Onsager's bound for 37 ions in a round harmonic trap

37 classical point ions move in three dimensions: 4 of kind A (charge q = 1, stiffness s = 1), 25 of kind B (charge q = 3, stiffness s = 2) and 8 of kind C (charge q = 1, stiffness s = 6). A pair at distance r has the energy qq′/r, and the trap gives each particle qsρ²/2, where ρ is its distance from the centre. Enclose the lowest energy E₀.

Bounds are rounded outwards (lower ones down, upper ones up). Percentage gaps come from the printed bounds.

Onsager's idea is to smear each charge over a ball of radius a. By Newton's theorem that can only lower the repulsions, and it adds the self-energy 3q²/(5a). The result is a charged fluid, whose energy is convex in its density, so it can't lie below the fluid's equilibrium.

The fluid. A layer that encloses the charge y balances at ρ³ = y/s, and adds (3/2)(sy²)^(1/3) per unit charge, whose integral is 0.9(sy⁵)^(1/3). Stiffer kinds lie inside, with empty gaps between them.
kind | y | ρ | energy
C | 0 to 8 | 0 to 1.101 | 52.33
B | 8 to 83 | 1.587 to 3.462 | 1754.52
A | 83 to 87 | 4.362 to 4.431 | 115.99
The total is 1922.84.

Smearing also raises a particle's trap energy by (3/10)qsa². The two costs are least at a³ = q/s, when the ball has the fluid's density, and then total 0.9q²/a. The table uses the unrounded a.
kind | a | cost each | cost in all
A | 1 | 0.9 | 3.60
B | 1.1447 | 7.076 | 176.90
C | 0.5503 | 1.63541 | 13.08
Subtracting 193.58 gives E₀ ≥ 1729.26.

The best of 300 numerical descents gives 1729.26 ≤ E₀ ≤ 1735.38. Its particles lie at these ρ:
kind | fluid | crystal | 2a | median distance to the nearest particle of any kind
A | 4.36–4.43 | 4 at 4.30–4.31 | 2.00 | 2.36
B | 1.59–3.46 | 25 at 2.59–2.71 | 2.29 | 1.85
C | 0.00–1.10 | 8 at 0.74–0.75 | 1.10 | 0.87

Overlapping balls account for 9.5% of the gap (uncertified, from unrounded values): 65 BB pairs within 2.29, the closest at 1.81 (8.7%) and 16 CC pairs within 1.10, the closest at 0.87 (0.8%). The rest is the smeared crystal's energy above the fluid's. Relative to the correlation energy, 187.5, by which the crystal undercuts the 1922.84 of the fluid, the gap is 3.3%. Other shapes, each at its best size, do no better:
smearing | lower bound | gap
hollow spheres | 1719.5 | 8.5%
Gaussian clouds | 1722.6 | 6.8%
balls of one radius, 1.055 | 1720.6 | 7.9%

By the virial theorem the trap holds a third of E₀, so in any ground state its energy is between 576.42 and 578.46.